Sobolev-type inequalities for a three-term power-law potential in three dimensions

(a) A particle in three dimensions has H = −∇² + V with V = r⁴/4 + 9r − 1/r (ħ²/2m = 1). E₀ is its lowest energy with angular momentum ℓ = 1. Bound E₀ from below by integrals over the classically allowed region.
(b) As in (a), with V = r⁴ + 9r − 1/r.
(c) As in (a), with V = 9r⁴ + 9r − 1/r.

Bounds are rounded outwards (lower ones down, upper ones up), and integrals are rounded up. Gaps and percentages come from the rounded numbers as printed.

(a) Writing ψ = rYf(r), with Y a spherical harmonic, makes f a radial function in 5 dimensions, with ∇²f = f″ + 4f′/r and weight r⁴.

On the line, a well −v binds with energy at most κ², where κ^(2p − 1) = Cₚ∫vᵖ, C₁ = 1/2, C₂ = 3/16 and C₃ = 5/36 (Keller's sharp form of Sobolev's inequality). In the variable ln r, H ≥ μ says that the well r²(μ − V) binds with κ ≤ 3/2. V increases, so for μ = V(R) it is enough that Cₚ∫r^(2p − 1)(μ − V)ᵖ dr over (0, R) is at most (3/2)^(2p − 1).

With r = Rs, μ − V = a(1 − s⁴) + b(1 − s) + k(1/s − 1), where a = R⁴/4, b = 9R and k = 1/R. Let Iₚ = ∫r^(2p − 1)(μ − V)ᵖ over (0, R).

I₁ = R²(a/3 + b/6 + k/2) = R⁶/12 + 3R³/2 + R/2. At R = 1.1, with each term rounded up, that is at most 0.148 + 1.997 + 0.55 = 2.695, within the allowed 3, so E₀ ≥ (1/4)·1.1⁴ + 9·1.1 − 1/1.1 > 9.356.

I₂ = R⁴(a²/12 + 13ab/180 + 11ak/84 + b²/60 + bk/15 + k²/12) = R¹²/192 + 13R⁹/80 + 11R⁷/336 + 27R⁶/20 + 3R⁴/5 + R²/12. At R = 1.41, with each term rounded up, that is at most 0.33 + 3.58 + 0.37 + 10.61 + 2.38 + 0.17 = 17.44, within the allowed 18, so E₀ ≥ (1/4)·1.41⁴ + 9·1.41 − 1/1.41 > 12.968.

I₃ = R⁶(8a³/315 + 12a²b/385 + 68a²k/1365 + 41ab²/3080 + 52abk/1155 + ak²/24 + b³/504 + 3b²k/280 + 3bk²/140 + k³/60) = R¹⁸/2520 + 27R¹⁵/1540 + 17R¹³/5460 + 3321R¹²/12320 + 39R¹⁰/385 + 81R⁹/56 + R⁸/96 + 243R⁷/280 + 27R⁵/140 + R³/60. At R = 1.38, with each term rounded up, that is at most 0.14 + 2.2 + 0.21 + 12.86 + 2.54 + 26.26 + 0.14 + 8.28 + 0.97 + 0.05 = 53.65, within the allowed 2187/40, so E₀ ≥ (1/4)·1.38⁴ + 9·1.38 − 1/1.38 > 12.602.

Upper bound. The mean energy of any trial state is at least E₀. The state f = e^(−a²r²/2) has ⟨rⁿ⁺²⟩/⟨rⁿ⟩ = (n + 5)/(2a²) and ⟨r⟩ = 8/(3√π·a), and kinetic energy 5a²/2. So ⟨H⟩ = 5a²/2 + 35/(16a⁴) + 24/(√π·a) − 4a/(3√π), which has a minimum near a = 1.53, and a = 3/2 gives E₀ ≤ 45/8 + 35/81 + 16/√π − 2/√π = 3925/648 + 14/√π < 13.956.

So 12.968 ≤ E₀ ≤ 13.956, a gap of 17% of the kinetic energy (5.84). Numerically (uncertified) E₀ ≈ 13.9258. On the same scale the lower bounds 9.356, 12.968 and 12.602 miss it by 78%, 16% and 23%, and the upper by 0.52%.

(b) With r = Rs, μ − V = a(1 − s⁴) + b(1 − s) + k(1/s − 1), where a = R⁴, b = 9R and k = 1/R.

I₁ = R²(a/3 + b/6 + k/2) = R⁶/3 + 3R³/2 + R/2. At R = 1.05, with each term rounded up, that is at most 0.447 + 1.737 + 0.525 = 2.709, within the allowed 3, so E₀ ≥ 1.05⁴ + 9·1.05 − 1/1.05 > 9.71.

I₂ = R⁴(a²/12 + 13ab/180 + 11ak/84 + b²/60 + bk/15 + k²/12) = R¹²/12 + 13R⁹/20 + 11R⁷/84 + 27R⁶/20 + 3R⁴/5 + R²/12. At R = 1.295, with each term rounded up, that is at most 1.86 + 6.66 + 0.8 + 6.37 + 1.69 + 0.14 = 17.52, within the allowed 18, so E₀ ≥ 1.295⁴ + 9·1.295 − 1/1.295 > 13.69.

I₃ = R⁶(8a³/315 + 12a²b/385 + 68a²k/1365 + 41ab²/3080 + 52abk/1155 + ak²/24 + b³/504 + 3b²k/280 + 3bk²/140 + k³/60) = 8R¹⁸/315 + 108R¹⁵/385 + 68R¹³/1365 + 3321R¹²/3080 + 156R¹⁰/385 + 81R⁹/56 + R⁸/24 + 243R⁷/280 + 27R⁵/140 + R³/60. At R = 1.27, with each term rounded up, that is at most 1.88 + 10.12 + 1.12 + 18.99 + 4.43 + 12.44 + 0.29 + 4.63 + 0.64 + 0.04 = 54.58, within the allowed 2187/40, so E₀ ≥ 1.27⁴ + 9·1.27 − 1/1.27 > 13.24.

Upper bound. The state f = e^(−a²r²/2) has ⟨rⁿ⁺²⟩/⟨rⁿ⟩ = (n + 5)/(2a²) and ⟨r⟩ = 8/(3√π·a), and kinetic energy 5a²/2. So ⟨H⟩ = 5a²/2 + 35/(4a⁴) + 24/(√π·a) − 4a/(3√π), which has a minimum near a = 1.67, and a = 5/3 gives E₀ ≤ 125/18 + 567/500 + 72/(5√π) − 20/(9√π) < 14.95.

So 13.69 ≤ E₀ ≤ 14.95, a gap of 18% of the kinetic energy (6.96). Numerically (uncertified) E₀ ≈ 14.942. On the same scale the lower bounds 9.71, 13.69 and 13.24 miss it by 75%, 18% and 24%, and the upper by 0.11%.

(c) With r = Rs, μ − V = a(1 − s⁴) + b(1 − s) + k(1/s − 1), where a = 9R⁴, b = 9R and k = 1/R.

I₁ = R²(a/3 + b/6 + k/2) = 3R⁶ + 3R³/2 + R/2. At R = 0.89, with each term rounded up, that is at most 1.491 + 1.058 + 0.445 = 2.994, within the allowed 3, so E₀ ≥ 9·0.89⁴ + 9·0.89 − 1/0.89 > 12.533.

I₂ = R⁴(a²/12 + 13ab/180 + 11ak/84 + b²/60 + bk/15 + k²/12) = 27R¹²/4 + 117R⁹/20 + 33R⁷/28 + 27R⁶/20 + 3R⁴/5 + R²/12. At R = 1.01, with each term rounded up, that is at most 7.61 + 6.4 + 1.27 + 1.44 + 0.63 + 0.09 = 17.44, within the allowed 18, so E₀ ≥ 9·1.01⁴ + 9·1.01 − 1/1.01 > 17.465.

I₃ = R⁶(8a³/315 + 12a²b/385 + 68a²k/1365 + 41ab²/3080 + 52abk/1155 + ak²/24 + b³/504 + 3b²k/280 + 3bk²/140 + k³/60) = 648R¹⁸/35 + 8748R¹⁵/385 + 1836R¹³/455 + 29889R¹²/3080 + 1404R¹⁰/385 + 81R⁹/56 + 3R⁸/8 + 243R⁷/280 + 27R⁵/140 + R³/60. At R = 0.99, with each term rounded up, that is at most 15.46 + 19.55 + 3.55 + 8.61 + 3.3 + 1.33 + 0.35 + 0.81 + 0.19 + 0.02 = 53.17, within the allowed 2187/40, so E₀ ≥ 9·0.99⁴ + 9·0.99 − 1/0.99 > 16.545.

Upper bound. The state f = e^(−a²r²/2) has ⟨rⁿ⁺²⟩/⟨rⁿ⟩ = (n + 5)/(2a²) and ⟨r⟩ = 8/(3√π·a), and kinetic energy 5a²/2. So ⟨H⟩ = 5a²/2 + 315/(4a⁴) + 24/(√π·a) − 4a/(3√π), which has a minimum near a = 2.14, and a = 21/10 gives E₀ ≤ 441/40 + 12500/3087 + 80/(7√π) − 14/(5√π) < 19.943.

So 17.465 ≤ E₀ ≤ 19.943, a gap of 22% of the kinetic energy (11.4). Numerically (uncertified) E₀ ≈ 19.8904. On the same scale the lower bounds 12.533, 17.465 and 16.545 miss it by 65%, 21% and 29%, and the upper by 0.46%.